Diffusion coefficient of a generalized exclusion process with up to 2 particles a site

Each site of an infinite chain holds 0 to 2 particles. Strings of adjacent sites change at these rates:
10 ⇌ 01: 1 both ways
11 ⇌ 02: 2 forward, 4 back
20 ⇌ 11: 4 forward, 2 back
21 ⇌ 12: 2 both ways
In equilibrium the sites are independent, and 0, 1, 2 have probabilities 1/5, 2/5, 2/5. Particles are conserved, so there is no gap: if nothing else is conserved, hydrodynamics predicts that a wave of small wave number k relaxes at the rate Dk². Bound the Green–Kubo coefficient D.

Bounds are rounded outwards (lower ones down, upper ones up). Percentages come from the printed bounds, and the one after “at least” is rounded down.

The density is 6/5, and the particle number's variance per site is χ = 14/25. By the Varadhan–Spohn formula, Dχ is the infimum of ΣPc(d + δG)². The sum is over the forward moves, of probability P, rate c and particle displacement d, and δG is the change in any weighted count G of local patterns. G = 0 gives Dχ ≤ (2/25) + (4/25)(2) + (2/25)(4) + (4/25)(2) = 26/25, so D ≤ 13/7.

Upper bounds. Let N count a pattern, with * for any site. Scaling one count optimally removes b²/A, where b = ΣPc·d·δG and A = ΣPc·δG². For G = N(12) − N(21), the flux Pc splits by (d, δG) as (1, −1): 192/625, (1, 0): 322/625, (1, 1): 24/125, (1, 2): 16/625. The distinct gains from a pattern of up to 3 sites that contains no 0, alone or less its mirror image:
G | b | A | D ≤
N(12) | −4/125 | 12/25 | 1.854
N(112) | −8/625 | 1464/3125 | 1.857
N(122) | −8/625 | 792/3125 | 1.856
N(12) − N(21) | −8/125 | 376/625 | 1.845
N(112) − N(211) | −16/625 | 0.3881 | 1.855
N(122) − N(221) | −16/625 | 0.3267 | 1.854

Lower bounds. Take other reversible rates a, of either sign, on the same moves, such that forward minus backward rates in a window equal h(window less its last site) − h(window less its first). Then ΣPa·δG = 0 for every G, and Cauchy–Schwarz gives Dχ ≥ (ΣPad)²/Σ(Pa²/c).
With each rule padded to 2 sites, take a = 2 for 10→01, 3 for 11→02, 6 for 20→11, 4 for 21→12. Then h = 2[1] + 6[2], where brackets test a pattern. So Dχ ≥ (44/25)²/(76/25), and D ≥ 242/133.
With each rule padded to 4 sites, take a = 10 for 0100→0010, 9 for 0101→0011, 10 for 0102→0012, 9 for 1100→1010, 8 for 1101→1011, 9 for 1102→1012, 10 for 2100→2010, 9 for 2101→2011, 10 for 2102→2012, 16 for 0110→0020, 15 for 0111→0021, 14 for 0112→0022, 16 for 1110→1020, 15 for 1111→1021, 14 for 1112→1022, 17 for 2110→2020, 16 for 2111→2021, 15 for 2112→2022, 32 for 0200→0110, 32 for 0201→0111, 34 for 0202→0112, 30 for 1200→1110, 30 for 1201→1111, 32 for 1202→1112, 28 for 2200→2110, 28 for 2201→2111, 30 for 2202→2112, 20 for 0210→0120, 18 for 0211→0121, 18 for 0212→0122, 18 for 1210→1120, 16 for 1211→1121, 16 for 1212→1122, 18 for 2210→2120, 16 for 2211→2121, 16 for 2212→2122. Then h = 10[*1*] − [*11] + 32[*2*] − 2[*21] − 4[*22] + [1*1] − [11*] + [111] + 3[112] − 2[12*] − [121] + 2[122] − 2[2*2] + 3[211] + 4[212] − 4[22*] + 2[221] + 6[222]. So Dχ ≥ (1036/125)²/(41616/625), and D ≥ 1.842.

Optimizing over all patterns, or all such rates, within a window:
sites | independent choices of a | D ≥ | D ≤ | seconds
2 | 2 | 1.821 | 1.84499 | <0.01
3 | 2 | 1.821 | 1.84466 | 0.01
4 | 8 | 1.8435 | 1.84461 | 0.1
5 | 16 | 1.84380 | 1.84460 | 1
6 | 54 | 1.84452 | – | 0.6

So 1.84452 ≤ D ≤ 1.84460, a width of 0.0043% of the upper bound. The uncorrelated estimate G = 0 is too high by at least 0.67%. With the same rates at other densities (a on 5 sites, G on 4):
density | bound from G = 0 | D ≥ | D ≤
22/101 | 1.320 | 1.316 | 1.317
10/17 | 1.609 | 1.598 | 1.599
42/25 | 1.968 | 1.961 | 1.963
342/181 | 1.995 | 1.993 | 1.994